Four strictly correlated electrons in a dome-shaped dot

In the continuous plane, four electrons have a density ρ ∝ (1 − r²/4)^(3/2) for r < 2. Pairs at distance d repel with w = 1/d. V is the least mean repulsion of any plan, a joint distribution of the 4 positions with density ρ.

Bounds on V and on integrals are rounded outwards (lower ones down, upper ones up), and percentages come from the printed numbers. The tangent's constant term is rounded down.

For a closed-form bound, project each position stereographically to a unit vector X in three dimensions, with r = 1 on the equator. Then 1/d = cc′/|X − X′| for c² = 2/(1 + r²). By its tangent in |X − X′|² near 1.6², 1/|X − X′| is at least 0.6933 + 0.2441 X·X′. The pair sums are squares of Σc and ΣcX less self-terms, and a mean square is at least the squared mean. With ∫ρc ≥ 4.091, ∫ρc² ≤ 4.343 and |∫ρcX| ≥ 0.67, this gives V ≥ ½[0.6933(4.091² − 4.343) + 0.2441(0.67² − 4.343)] ≥ 3.82.

Upper bounds. The mean number N(r) within r is 1, 2, … at r = 0.659, 0.984, 1.30. Cut ρ into 1600 thin annuli of equal weight, deal them into 400 equally likely configurations, optimize each one's angles and rotate it at random. Placing electrons at N(r) = t, 1 + t, 2 + t, … for 0 < t < 1 gives V ≤ 3.94037, the zigzag t, 2 − t, 2 + t, 4 − t gives 3.88166, and annealing the deal gives 3.87733 (3 s).

Lower bounds. Suppose w ≥ g = u(r) + u(r′) + Σ_{l≤L} K_l(r, r′) cos lθ at all radii and mutual angles θ, where each kernel K_l is positive semidefinite. Summed over all pairs and self-pairs, its term is a sum of squared multipole moments, which average at least those of ρ (zero for l > 0). So V ≥ 3∫ρu + ½∬ρρK₀ − ½Σ∫ρK_l(r, r). A semidefinite program finds g in 16 radial splines, and interval arithmetic checks it everywhere, lowering it slightly where needed. Gaps to the best plan are relative to its repulsion:
L | unknowns | V ≥ | gap | time | g at r = r′ = 0.98
0 | 136 | 3.25749 | 16% | 5 s | 0.510
1 | 272 | 3.82652 | 1.3% | 6 s | 0.703 + 0.235 cos θ
2 | 408 | 3.87517 | 0.056% | 6 s | 0.775 + 0.322 cos θ + 0.057 cos 2θ
3 | 544 | 3.87538 | 0.050% | 6 s | 0.776 + 0.323 cos θ + 0.057 cos 2θ
Terms of g under 0.0005 in size are left out.

So 3.87538 ≤ V ≤ 3.87733. What follows is uncertified.

The bound's derivative approximates the Kantorovich potential v = δV/δρ; a trap −v would balance the repulsion. The last three columns are averages over the best plan, for an electron at r and for the count within r:
r | N(r) | ρ | v − v(1.7) | r² × outward force | distance to nearest neighbour | count's variance
0.29 | 0.21 | 0.77 | 1.40 | 0.06 | 1.2 | 0.16
0.5 | 0.60 | 0.72 | 1.22 | 0.24 | 1.2 | 0.24
0.66 | 1.00 | 0.67 | 1.06 | 0.46 | 1.3 | 0.03
0.8 | 1.41 | 0.61 | 0.906 | 0.69 | 1.3 | 0.27
0.92 | 1.79 | 0.56 | 0.773 | 0.95 | 1.2 | 0.17
1 | 2.05 | 0.52 | 0.682 | 1.16 | 1.2 | 0.20
1.2 | 2.69 | 0.41 | 0.459 | 1.55 | 1.3 | 0.24
1.3 | 2.99 | 0.35 | 0.355 | 1.72 | 1.3 | 0.10
1.5 | 3.49 | 0.23 | 0.166 | 2.00 | 1.4 | 0.25
1.7 | 3.84 | 0.12 | 0 | 2.23 | 1.6 | 0.14

How closely the rounded series for g follow w at r = r′ = 0.98:
θ | w | L = 1 | L = 2 | L = 3
15° | 3.909 | 0.930 | 1.135 | 1.137
30° | 1.971 | 0.907 | 1.082 | 1.084
45° | 1.333 | 0.869 | 1.003 | 1.004
60° | 1.020 | 0.821 | 0.908 | 0.909
75° | 0.838 | 0.764 | 0.809 | 0.810
90° | 0.722 | 0.703 | 0.718 | 0.719
105° | 0.643 | 0.642 | 0.642 | 0.643
120° | 0.589 | 0.586 | 0.586 | 0.586
150° | 0.528 | 0.499 | 0.525 | 0.525
180° | 0.510 | 0.468 | 0.510 | 0.510

Each program's dual is a relaxed pair distribution. In any plan 4 + 2⟨Σ_{i<j} cos lθ⟩ is a mean square, but these distributions need to keep it nonnegative only for l ≤ L:
l | L = 1 | L = 2 | L = 3 | plan
1 | 0.1 | 0.2 | 0.2 | 0.2
2 | −5 | 0.3 | 0.3 | 0.1
3 | 13 | 1.8 | 2.4 | 1.6
4 | 6 | 13 | 12 | 11
5 | −5 | −1.0 | −1.1 | 2.1
6 | 7 | 4 | 4 | 2.1

Some of the plan's configurations, as radii and angles from the outermost, with their repulsion before rounding:
1.3 at 0°, 1.3 at 144°, 0.96 at 252°, 0.20 at 70°: repulsion 3.88
1.4 at 0°, 1.2 at 161°, 0.88 at 262°, 0.35 at 72°: repulsion 3.89
1.6 at 0°, 1.1 at 169°, 0.82 at 268°, 0.46 at 70°: repulsion 3.86
1.7 at 0°, 1.0 at 174°, 0.75 at 274°, 0.54 at 73°: repulsion 3.84
1.4 at 0°, 1.1 at 179°, 0.68 at 273°, 0.62 at 85°: repulsion 3.96